Heat-bath dynamics of the paths of a 3-state Markov chain

A doubly infinite sequence of the letters a, b, c is a stationary Markov chain, whose transition matrix is [[2,2,1], [3,1,1], [3,0,2]]/5. At rate 1 each site is redrawn given all the others. Bound the generator's gap Δ in equilibrium.

All bounds are rounded outwards (lower ones down, upper ones up). The percentage width comes from the printed bounds.

Minus the generator is H = Σhᵢ, with projectors hᵢ = 1 − (conditional average over site i). In each context, with a dot for that site, the odds of a:b:c are
4:6:3 in a·a
2:1:0 in a·b
1:1:1 in a·c
2:1:1 in b·a
6:1:0 in b·b
3:1:2 in b·c
1:0:1 in c·a
3:0:4 in c·c
Elsewhere its value is forced.
The moves connect all fillings of 2 or more sites, so only constants are invariant.

Path coupling gives Δ ≥ κ if a one-site difference between two copies always heals faster, by κ, than it spreads. The same update rule extends to forbidden configurations, so the copies may pass through those. The difference heals at rate 1, and spreads at the total variation by which it shifts a neighbour's law. When the site beyond is a, b, c, that is:
difference | left | right | worst total
a/b | 14/39, 5/14, 1/2 | 11/52, 4/21, 1/6 | 37/52
a/c | 5/39, 1/12, 1/14 | 6/13, 1/3, 1/3 | 23/39
b/c | 1/3, 5/14, 4/7 | 1/4, 1/7, 5/21 | 23/28
So κ = 1 − 23/28 = 5/28.

H² is H plus anticommutators, and only nearby ones can be negative. They obey {hᵢ,hⱼ} ≥ −c(hᵢ + hⱼ), with c the largest canonical correlation below 1 between the two sites, given the rest. The leading cases, one for each nonzero value:
context | joint weights | c²
a··a | [[4,6,3], [6,3,3], [3,0,3]] | 12168x² − 1932x + 25 = 0, x = 0.145
a··b | [[4,2,0], [6,1,0], [3,0,0]] | 83/819
a··c | [[4,4,4], [6,2,4], [3,0,4]] | (63x − 1)(234x − 25) = 0, x = 25/234
b··a | [[4,6,3], [2,1,1], [2,0,2]] | 17472x² − 2776x + 25 = 0, x = 0.149
b··b | [[12,6,0], [6,1,0], [6,0,0]] | 61/588
b··c | [[6,6,6], [3,1,2], [3,0,4]] | 21168x² − 2562x + 25 = 0, x = 0.110
c··a | [[4,6,3], [0,0,0], [4,0,4]] | 1/4
c··b | [[2,1,0], [0,0,0], [2,0,0]] | 2²/(3·2·4·1) = 1/6
c··c | [[3,3,3], [0,0,0], [3,0,4]] | 9/49
So c ≤ 1/2: H² ≥ (1 − 2c)H just fails.

The transfer matrix on a, b, c is [[2,2,1], [3,1,1], [3,0,2]]/5. From (5x + 1)(5x − 1)(x − 1) = 0 its top eigenvalue is 1, with left vector (2, 1, 1) and right (1, 1, 1). So P(aa) = 1/5, P(ab) = 1/5, P(ac) = 1/10, P(ba) = 3/20, P(bb) = 1/20, P(bc) = 1/20, P(ca) = 3/20, P(cc) = 1/10.

Upper bounds. A test function Σₓe^(ikx)uₓ gives Δ ≤ f/S, its Dirichlet form over its variance, per site. Below, [w] is 1 where the string w occurs and 0 elsewhere. For u = [a] − [b] at k = π, f sums probability × rate × |change|² over one direction of each move that contributes: a(b→a)a 3/25 × 4/13 × 4; a(b→a)b 1/25 × 2/3 × 4; a(b→a)c 1/25 × 1/3 × 4; a(c→a)a 3/50 × 4/13 × 1; a(c→a)c 1/25 × 1/3 × 1; a(c→b)a 3/50 × 6/13 × 1; a(c→b)c 1/25 × 1/3 × 1; b(b→a)a 3/100 × 1/2 × 4; b(b→a)b 1/100 × 6/7 × 4; b(b→a)c 1/100 × 1/2 × 4; b(c→a) 1/20 × 1/2 × 1; b(c→b)a 3/100 × 1/4 × 1; b(c→b)c 1/50 × 1/6 × 1; c(c→a)a 3/50 × 1/2 × 1; c(c→a)c 1/25 × 3/7 × 1. S is the Fourier sum of the covariances at all distances. The best few distinct bounds from each length of string, with k the best multiple of π/2 or π/3 for each u:
u | mean | covariance at distance 0, 1, … | k | S | f | Δ ≤
[a] | 1/2 | 1/4, −1/20, 1/100 | π | 3/8 | 0.2094 | 0.559
[c] | 1/4 | 3/16, 3/80, 3/400 | 0 | 9/32 | 0.1558 | 0.554
[a] − [b] | 1/4 | 11/16, −13/80, 11/400 | π | 13/12 | 0.578 | 0.534
[b] − [c] | 0 | 1/2, 1/10, 1/50 | 0 | 3/4 | 0.417 | 0.556
[ab] | 1/5 | 4/25, −1/25, 1/125 | π | 13/50 | 0.2065 | 0.795
[cc] | 1/10 | 9/100, 3/100, 3/500 | 0 | 33/200 | 97/700 | 194/231
[aba] | 3/25 | 66/625, −9/625, 9/625 | π | 213/1250 | 0.137 | 0.804
[bab] | 3/50 | 141/2500, −9/2500, 27/2500 | π | 219/2500 | 0.0943 | 1.08
Optimizing u on 2, 3, 4, 5, 6 sites (5, 13, 34, 89, 233 parameters, 0.5 s) gives Δ ≤ 0.5205, 0.51571, 0.51563, 0.51562, 0.51562 at k = 0.

Lower bounds. Let εₘ be the least nonzero level of m consecutive terms with the worst fixed boundary. Terms more than 1 apart commute, so their products are ≥ 0, and ‖h‖ ≤ 1. Squaring the block and adding its translates, as Knabe did, then gives Δ ≥ (mεₘ − 1)/(m − 1). Gosset and Mozgunov's weights j(m + 1 − j) on the terms give (28/27)(ε₆ − 3/28) at m = 6. A semidefinite program also finds a γ for which H² − γH splits into positive m-term pieces and positive distant products, so Δ ≥ γ.
m | largest matrix | εₘ ≥ | that boundary | Knabe | Gosset–Mozgunov | unknowns in the program | γ | seconds
2 | 8 | 1/2 | c…a | none | none | 16 | 0.467 | 0.07
3 | 21 | 0.5124 | c…b | 0.2686 | 0.295 | 155 | 0.5132 | 0.1
4 | 55 | 0.5048 | c…a | 0.339 | 0.362 | 1180 | 0.51540 | 1
5 | 144 | 0.5082 | c…b | 0.385 | 0.399 | – | not run | 0.09
6 | 377 | 0.5059 | c…a | 0.407 | 0.413 | – | not run | 0.7

So 0.51540 ≤ Δ ≤ 0.51562, a width of 0.043% of the upper bound.